Density-matrix bounds for doublet BeB as its bond stretches, (5e, 8o)

The bond length is set to r = 1.7, 1.97, 2.4, 2.9, 3.3, 3.9 and 4.9 Å. At each point H is the Coulomb Hamiltonian of 5 electrons in the 8 natural orbitals of a ²B₂ CASSCF/def2-TZVP solution, with 2 inner orbitals (2 a₁) kept full. This finite model is defined by its integrals in double precision, and its lower bounds say nothing about the continuum.

Orbitals at 1.97 Å (C2v labels; main atomic weights):
1 (a₁): σ; B 2s 66%, Be 2s 23%
2 (a₁): nonbonding σ; Be 2s 43%, B 2s 28%
3 (b₂): π; B 2p 85%, Be 2p 14%
4 (a₁): mixed σ; B 2p 50%, Be 2p 26%
5 (b₁): B 2pπ
6 (b₂): π*; Be 2p 80%, B 2p 15%
7 (b₁): Be 2pπ
8 (a₁): σ*; Be 2p 58%, B 2p 15%, non-valence 13%

E(r) is H's lowest doublet eigenvalue, in millihartree (mEh) from −39.087 hartree. The correlation energy will mean its depth below Φ, the high-spin determinant of these orbitals with most weight in that state. How do the lower bounds hold up along this path, and what do they prove about its shape?

Energy bounds are rounded outwards (lower ones down, upper ones up). The gaps and percentages that follow come from the printed numbers.

⟨H⟩ is linear in the one- and two-electron density matrices (the moments), so its minimum under conditions that every state obeys is a lower bound, here certified in interval arithmetic. The minimizing moments are called the optimum. With annihilators a, occupations n = a†a and their total N, ⟨B†B⟩ ≥ 0 for any linear combination B of monomials aa (D), a†a† (Q) or a†a (G). For aaa (T1) or a†aa (T2), the three-electron terms cancel in ⟨B†B + BB†⟩ ≥ 0. With S_z = S = 1/2, the sum rules are ⟨X(N↑ − 3)⟩ = ⟨X(N↓ − 2)⟩ = ⟨XS₊⟩ = 0 for X = 1 or a†a.

Full CI gives the trial state Ψ (²B₂), which is numerically exact, so the gaps below are the lower bounds' own slack.
r | natural occupations | weight of Φ | correlation energy | E ≤
1.7 Å | 1.94 1.59 0.98 0.38 0.05 0.04 0.01 0.01 | 0.75 | 118 | −95.476
1.97 Å | 1.93 1.67 0.98 0.28 0.05 0.05 0.02 0.02 | 0.78 | 108 | −108.215
2.4 Å | 1.91 1.74 0.98 0.17 0.06 0.06 0.04 0.03 | 0.82 | 92.3 | −98.125
2.9 Å | 1.89 1.80 1.00 0.09 0.06 0.06 0.05 0.04 | 0.85 | 80.5 | −91.060
3.3 Å | 1.89 1.80 1.00 0.08 0.06 0.06 0.06 0.05 | 0.85 | 79.3 | −90.905
3.9 Å | 1.89 1.81 1.00 0.07 0.06 0.06 0.06 0.05 | 0.85 | 79.1 | −91.383
4.9 Å | 1.89 1.81 1.00 0.07 0.06 0.06 0.06 0.06 | 0.85 | 78.9 | −91.521

Lower bounds, with each gap as a share of the correlation energy:
r | DQ | DQG | DQG+T1 | DQG+T1+T2
1.7 Å | −375 (237%) | −114.28 (16%) | −110.81 (13%) | −96.638 (0.98%)
1.97 Å | −455 (321%) | −130.0 (20%) | −126.14 (17%) | −109.720 (1.4%)
2.4 Å | −500 (435%) | −119.5 (23%) | −115.12 (18%) | −99.498 (1.5%)
2.9 Å | −530 (545%) | −103.44 (15%) | −100.45 (12%) | −91.466 (0.50%)
3.3 Å | −556 (587%) | −97.02 (7.7%) | −95.02 (5.2%) | −91.011 (0.13%)
3.9 Å | −598 (640%) | −94.20 (3.6%) | −92.755 (1.7%) | −91.404 (0.027%)
4.9 Å | −660 (721%) | −93.304 (2.3%) | −91.997 (0.60%) | −91.524 (0.0038%)
mean seconds | 0.4 | 0.6 | 1.1 | 8.4

Next is the DQG optimum, uncertified. An eigenvalue is the least value of a condition's mean square over B with coefficients of norm 1 (– if above −10⁻⁵). At 1.7 Å, 1.97 Å, 2.4 Å and 2.9 Å another doublet is so close that the optimum may resemble a mixture of states.
r | DQG gap | largest difference from Ψ's occupations | T1 eigenvalue | T2 eigenvalue | gap closed by T1
1.7 Å | 18.804 | 0.058 | −0.019 | −0.034 | 18%
1.97 Å | 21.785 | 0.12 | −0.020 | −0.039 | 18%
2.4 Å | 21.375 | 0.17 | −0.030 | −0.048 | 20%
2.9 Å | 12.38 | 0.17 | −0.020 | −0.051 | 24%
3.3 Å | 6.115 | 0.094 | −0.024 | −0.042 | 33%
3.9 Å | 2.817 | 0.047 | −0.034 | −0.050 | 51%
4.9 Å | 1.783 | 0.036 | −0.032 | −0.063 | 73%

At 1.97 Å, where the DQG gap is largest in mEh, Ψ has the leading weights |22100000⟩ 0.783, |20120000⟩ 0.112, |21010100⟩ 0.019 (digits are occupations of that point's natural orbitals, in order). The DQG optimum violates T2, for example on orbitals 1 [σ], 2 [nonbonding σ], 5 [B 2pπ] and 7 [Be 2pπ]. Take B₁ = a†₁↓a₇↑a₁↑ and B₂ = a†₂↓a₅↑a₁↑ (braces are anticommutators).
rounded mean of | Ψ | DQG
{B₁†, B₁} = n₁↑(1−n₁↓)n₇↑ + (1−n₁↑)n₁↓(1−n₇↑) = n₁↓ − n₁↑n₁↓ + n₁↑n₇↑ − n₁↓n₇↑ | 0.015 | 0.010
{B₂†, B₂} = n₁↑(1−n₂↓)n₅↑ + (1−n₁↑)n₂↓(1−n₅↑) | 0.010 | −0.002
{B₁†, B₂} = −[n₁↑ + (1−n₁↑)]a†₂↓a†₇↑a₅↑a₁↓ = −a†₂↓a†₇↑a₅↑a₁↓ | 0.005 | 0.015
The last column's −0.002 for B₂ is already impossible, and the cross term makes it worse. For B = B₁ − B₂, ⟨B†B + BB†⟩ = 0.010 − 0.002 − 2×0.015 = −0.022, against 0.015 in Ψ. Alone, this 2×2 block gains next to nothing.

That optimum also violates T1, for example on orbitals 2 [nonbonding σ], 3 [π], 4 [mixed σ], 5 [B 2pπ] and 6 [π*]. Take B₁ = a₆↑a₅↑a₂↑ and B₂ = a₅↑a₄↑a₃↑.
rounded mean of | Ψ | DQG
{B₁†, B₁} = n₂↑n₅↑n₆↑ + (1−n₂↑)(1−n₅↑)(1−n₆↑) = 1 − n₂↑ − n₅↑ − n₆↑ + n₂↑n₅↑ + n₂↑n₆↑ + n₅↑n₆↑ | 0.127 | 0.130
{B₂†, B₂} = n₃↑n₄↑n₅↑ + (1−n₃↑)(1−n₄↑)(1−n₅↑) | 0.021 | 0.005
{B₁†, B₂} = −[n₅↑ + (1−n₅↑)]a†₂↑a†₆↑a₄↑a₃↑ = −a†₂↑a†₆↑a₄↑a₃↑ | −0.038 | −0.037
In the last column the cross term's size exceeds the Cauchy–Schwarz limit √(0.130×0.005) = 0.025. For B = B₁ + 3B₂, ⟨B†B + BB†⟩ = 0.130 + 9×0.005 − 6×0.037 = −0.047, against 0.088 in Ψ. Alone, this 2×2 block gains next to nothing.

At 4.9 Å, Ψ has the leading weights |22100000⟩ 0.853, |20102000⟩ 0.031, |20100200⟩ 0.030. The DQG optimum violates T2, for example on orbitals 1 [B 2sσ], 2 [Be 2sσ] and 5 [Be 2pπ]. Take B₁ = a†₅↓a₂↓a₁↑ and B₂ = a†₂↑a₅↑a₁↑.
rounded mean of | Ψ | DQG
{B₁†, B₁} = n₁↑n₂↓(1−n₅↓) + (1−n₁↑)(1−n₂↓)n₅↓ = n₅↓ + n₁↑n₂↓ − n₁↑n₅↓ − n₂↓n₅↓ | 0.855 | 0.920
{B₂†, B₂} = n₁↑(1−n₂↑)n₅↑ + (1−n₁↑)n₂↑(1−n₅↑) | 0.080 | 0.007
{B₁†, B₂} = [n₁↑ + (1−n₁↑)]a†₂↑a†₂↓a₅↓a₅↑ = a†₂↑a†₂↓a₅↓a₅↑ | −0.171 | −0.170
In the last column the cross term's size exceeds the Cauchy–Schwarz limit √(0.920×0.007) = 0.080. For B = B₁ + 4B₂, ⟨B†B + BB†⟩ = 0.920 + 16×0.007 − 8×0.170 = −0.328, against 0.767 in Ψ. Alone, this 2×2 block, the better of two tried, gives E ≥ −93.291, closing 0.7% of the gap.

One point's lower bound and another's upper bound enclose E(4.9 Å) − E(1.97 Å), which the trial energies put at 16.694.
conditions | at least | at most | width over that
DQG | −93.304 − (−108.215) = 14.911 | −91.521 − (−130.0) = 38.479 | 141%
DQG+T1 | −91.997 − (−108.215) = 16.218 | −91.521 − (−126.14) = 34.619 | 110%
DQG+T1+T2 | −91.524 − (−108.215) = 16.691 | −91.521 − (−109.720) = 18.199 | 9.0%
DQG+T1+T2 proves that 1.97 Å is the lowest of these points in this orbital space, whereas DQG+T1 cannot rule out 1.7 Å or 2.4 Å.